Testing nine moments of four fermion modes

The c are fermion operators, and n = c†c. Does any state have these means?
  (a) ⟨n₂⟩ = 0.86, ⟨n₃⟩ = 0.34, ⟨n₄⟩ = 0.34, ⟨n₁n₃⟩ = 0.02, ⟨n₂n₃⟩ = 0.32, ⟨n₂n₄⟩ = 0.12, ⟨n₃n₄⟩ = 0, ⟨n₂c†₁c₃⟩ = −0.42, ⟨n₄c†₁c₃⟩ = 0.1
  (b) ⟨n₂⟩ = 0.04, ⟨n₃⟩ = 0.8, ⟨n₄⟩ = 0.8, ⟨n₁n₃⟩ = 0.16, ⟨n₂n₃⟩ = 0, ⟨n₂n₄⟩ = 0, ⟨n₃n₄⟩ = 0.74, ⟨n₂c†₁c₃⟩ = 0, ⟨n₄c†₁c₃⟩ = −0.32
  (c) ⟨n₂⟩ = 0.3, ⟨n₃⟩ = 0.1, ⟨n₄⟩ = 0.8, ⟨n₁n₃⟩ = 0.05, ⟨n₂n₃⟩ = 0.1, ⟨n₂n₄⟩ = 0.15, ⟨n₃n₄⟩ = 0.05, ⟨n₂c†₁c₃⟩ = 0.1, ⟨n₄c†₁c₃⟩ = 0.2
  (d) ⟨n₂⟩ = 0.2, ⟨n₃⟩ = 0.7, ⟨n₄⟩ = 0.2, ⟨n₁n₃⟩ = 0.64, ⟨n₂n₃⟩ = 0.2, ⟨n₂n₄⟩ = 0.04, ⟨n₃n₄⟩ = 0.16, ⟨n₂c†₁c₃⟩ = −0.1, ⟨n₄c†₁c₃⟩ = −0.1

(a) For A = x₁·c†₁c₃ + x₂·n₂ + x₃·n₃ + x₄·n₄ with real x, every state has ⟨A†A⟩ = xᵀMx ≥ 0 (the G condition). Here Mᵢⱼ is the real part of ⟨Oᵢ†Oⱼ⟩, for the operators O in A. The given means are real, so the adjoint of each operator has the same mean:
  M₁₁ = ⟨n₃⟩ − ⟨n₁n₃⟩; M₁₂ = ⟨n₂c†₁c₃⟩; M₁₃ = 0; M₁₄ = ⟨n₄c†₁c₃⟩
  M₂₂ = ⟨n₂⟩; M₂₃ = ⟨n₂n₃⟩; M₂₄ = ⟨n₂n₄⟩
  M₃₃ = ⟨n₃⟩; M₃₄ = ⟨n₃n₄⟩
  M₄₄ = ⟨n₄⟩
With the given numbers, M = [[0.32, −0.42, 0, 0.1], [−0.42, 0.86, 0.32, 0.12], [0, 0.32, 0.34, 0], [0.1, 0.12, 0, 0.34]]. No principal 2 × 2 minor is negative. Completing squares,
  50xᵀMx = (1/17)(16x₂ + 17x₃)² + (1/16)(16x₁ − 21x₂ + 5x₄)² + (1/28016)(103x₂ + 3417x₄)² − (41336/103)x₄².

The squared forms are independent, so a negative coefficient makes xᵀMx negative for some x, and no state has these means. For example, A = n₂ − n₃ − n₄ + 2c†₁c₃ demands ⟨n₂⟩ + 5⟨n₃⟩ + ⟨n₄⟩ − 4⟨n₁n₃⟩ − 2⟨n₂n₃⟩ − 2⟨n₂n₄⟩ + 2⟨n₃n₄⟩ + 4⟨n₂c†₁c₃⟩ − 4⟨n₄c†₁c₃⟩ ≥ 0, but 0.86 + 5·0.34 + 0.34 − 4·0.02 − 2·0.32 − 2·0.12 + 4·(−0.42) − 4·0.1 = −0.14.

(b) With the given numbers, M = [[0.64, 0, 0, −0.32], [0, 0.04, 0, 0], [0, 0, 0.8, 0.74], [−0.32, 0, 0.74, 0.8]]. Completing squares,
  50xᵀMx = 2x₂² + 8(2x₁ − x₄)² + (1/32)(37x₃ + 32x₄)² − (89/32)x₃².

No state has these means: A = −2n₃ + 2n₄ + c†₁c₃ demands 5⟨n₃⟩ + 4⟨n₄⟩ − ⟨n₁n₃⟩ − 8⟨n₃n₄⟩ + 4⟨n₄c†₁c₃⟩ ≥ 0, but 5·0.8 + 4·0.8 − 0.16 − 8·0.74 + 4·(−0.32) = −0.16.

(c) With the given numbers, M = [[0.05, 0.1, 0, 0.2], [0.1, 0.3, 0.1, 0.15], [0, 0.1, 0.1, 0.05], [0.2, 0.15, 0.05, 0.8]]. Completing squares,
  20xᵀMx = (x₁ + 2x₂ + 4x₄)² + (1/2)(2x₂ + 2x₃ − 5x₄)² − (1/50)(−12x₃ + 25x₄)² + (72/25)x₃².

No state has these means: A = −n₂ + n₃ − n₄ + 3c†₁c₃ demands ⟨n₂⟩ + 10⟨n₃⟩ + ⟨n₄⟩ − 9⟨n₁n₃⟩ − 2⟨n₂n₃⟩ + 2⟨n₂n₄⟩ − 2⟨n₃n₄⟩ − 6⟨n₂c†₁c₃⟩ − 6⟨n₄c†₁c₃⟩ ≥ 0, but 0.3 + 10·0.1 + 0.8 − 9·0.05 − 2·0.1 + 2·0.15 − 2·0.05 − 6·0.1 − 6·0.2 = −0.15.

(d) With the given numbers, M = [[0.06, −0.1, 0, −0.1], [−0.1, 0.2, 0.2, 0.04], [0, 0.2, 0.7, 0.16], [−0.1, 0.04, 0.16, 0.2]]. Completing squares,
  50xᵀMx = (1/3)(3x₁ − 5x₂ − 5x₄)² + (1/15)(5x₂ + 30x₃ − 19x₄)² − (1/25)(25x₃ − 46x₄)² + (1556/25)x₄².

No state has these means: A = n₂ + n₄ + 2c†₁c₃ demands ⟨n₂⟩ + 4⟨n₃⟩ + ⟨n₄⟩ − 4⟨n₁n₃⟩ + 2⟨n₂n₄⟩ + 4⟨n₂c†₁c₃⟩ + 4⟨n₄c†₁c₃⟩ ≥ 0, but 0.2 + 4·0.7 + 0.2 − 4·0.64 + 2·0.04 + 4·(−0.1) + 4·(−0.1) = −0.08.